The monomer–dimer gas on the stacked dice lattice with two types of bond

The infinite stacked dice lattice has sites A, B and C in each cell (r₁,r₂,r₃). With a bare letter meaning cell 0, the bonds of type 1 are the translates of A–A(0,0,1), A–B, A–B(−1,0,0), A–B(0,−1,0), B–C, B–C(−1,0,0), B–C(0,−1,0) and C–C(0,0,1); those of type 2 are the translates of B–B(0,0,1). Dimers cover bonds, no two sharing a site, with activity z on type 1 and 2z on type 2, where z = 1/2. Bound the pressure p = lim (ln Z)/N per site.

Bounds are rounded outwards (lower ones down, upper ones up). Gaps and percentages come from the printed numbers.

By Heilmann–Lieb the matching polynomial's roots are real, with squares x ≤ 4×9 = 36, as a path continues along bonds of total weight at most 9. So p is the mean of g(x) = ½ ln(1 + (1/2)x), whose derivatives alternate in sign. By Godsil, ⟨xᵏ⟩ counts closed walks of length 2k on the tree of self-avoiding paths, each outward step weighted by its activity over z.

From A or C, the paths of 1, 2, … steps weigh 5, 35, 218, 1214, 7136, and the closed walks of 2, 4, … steps 5, 5² + 2×4 + 3×9 = 60, 5³ + 2×5×35 + 2×4² + 3×9² + 218 = 968, then 17764 and 348672.
From B, the paths of 1, 2, … steps weigh 10, 56, 316, 1880, 10828, and the closed walks of 2, 4, … steps 10, 10² + 6×4 + 2×2×8 = 156, 10³ + 2×10×56 + 6×4² + 2×2×8² + 316 = 2788, then 53476 and 1072176.
With nine rings of 4 bonds per cell, of total weight 15, the mean first departs from that on the tree of all non-reversing paths at k = 4: 29708 − 8×15/3 = 29668.

For k = 0, 1, …, the moments mₖ = ⟨xᵏ⟩ begin 1, 20/3, 92, 4724/3, 29668, 589840, 12141544, 256152864. The means of (36 − x)xᵏ begin 88/3, 148, 5212/3, 27020, 478208, 9092696.

A Gauss, Radau or Lobatto rule replaces the spectrum by a few weighted nodes with the same moments up to order K, fixing none, one or both ends of x's range as nodes. The others are the roots of a polynomial that is orthogonal under the weight which vanishes at those ends. The rule integrates a Hermite interpolant of g, whose remainder has one sign, so rules with a node at 0 give lower bounds and the others upper bounds.
K = 1: Lobatto gives (22/27) g(0) + (5/27) g(36), so p ≥ 0.272.
   Gauss gives g(20/3), so p ≤ 0.734.
K = 2: Radau gives (107/207) g(0) + (100/207) g(69/5), so p ≥ 0.499.
   Radau gives 0.9476 g(111/22) + (107/2043) g(36) ≈ 0.597 + 0.077, so p ≤ 0.674.
K = 3: Lobatto gives 0.4646 g(0) + 0.5197 g(1303/111) + 0.01573 g(36) ≈ 0 + 0.5007 + 0.0232, so p ≥ 0.523.
   Gauss, from the roots of 107x² − 2163x + 4576, gives 0.7232 g(2.401) + 0.2767679 g(17.81427) ≈ 0.2852 + 0.3173, so p ≤ 0.603.
K = 4: Radau, from the roots of 52x² − 1353x + 6389, gives 0.3370 g(0) + 0.4753 g(6.199) + 0.1877 g(19.82) ≈ 0 + 0.335 + 0.224, so p ≥ 0.559.
   Radau, from the roots of 16345x² − 301197x + 551606, gives 0.68405 g(2.062) + 0.31160 g(16.37) + 0.0043488 g(36) ≈ 0.2423 + 0.3455 + 0.0064, so p ≤ 0.595.
K = 5: Lobatto, from the roots of 551606x² − 13405521x + 56658543, gives 0.31195 g(0) + 0.47198 g(5.448) + 0.21482 g(18.86) + 0.0012509 g(36) ≈ 0 + 0.3103 + 0.2518 + 0.0018, so p ≥ 0.563.
   Gauss, from the roots of 142098x³ − 4610003x² + 35909565x − 39033808, gives 0.5567 g(1.293) + 0.3088 g(10.08) + 0.1345 g(21.06) ≈ 0.139 + 0.278 + 0.164, so p ≤ 0.581.

Gaps are relative to the last row's midpoint, p ≈ 0.574, and K = 9 is skipped.
K | p ≥ | p ≤ | gap/p
6 | 0.5708 | 0.5792 | 1.5%
7 | 0.5717 | 0.5760 | 0.75%
8 | 0.5733 | 0.5755 | 0.38%
10 | 0.57402 | 0.57459 | 0.099%
These rules and 10 exact moments took 1 s. The Mayer series begins 5/3 − 23/4 + 1181/36 − 7417/32 ≈ −203.1, with growing terms. At K = 8, knowing only x ≤ 72 gives p ≤ 0.5758, and having no ceiling p ≤ 0.5760, which multiply the gap by 1.1 and 1.2.

The covered share of the sites is ρ = ⟨zx/(1 + zx)⟩. Its derivatives in x alternate too, and the rules without the top node are Padé approximants. These are the first few.
ρ ≤ 20z/(3 + 20z) ≤ 0.7693
ρ ≥ 100z/(15 + 207z) ≥ 0.4219
ρ ≤ (2140z + 13728z²)/(321 + 6489z + 13728z²) ≤ 0.6434
ρ ≥ (1040z + 12708z²)/(156 + 4059z + 19167z²) ≥ 0.5298
K = 10 gives 0.5739 ≤ ρ ≤ 0.5775. The Bethe approximation, which ignores rings, gives p ≈ 0.57387, and that lies 0.026% of p below the lower bound.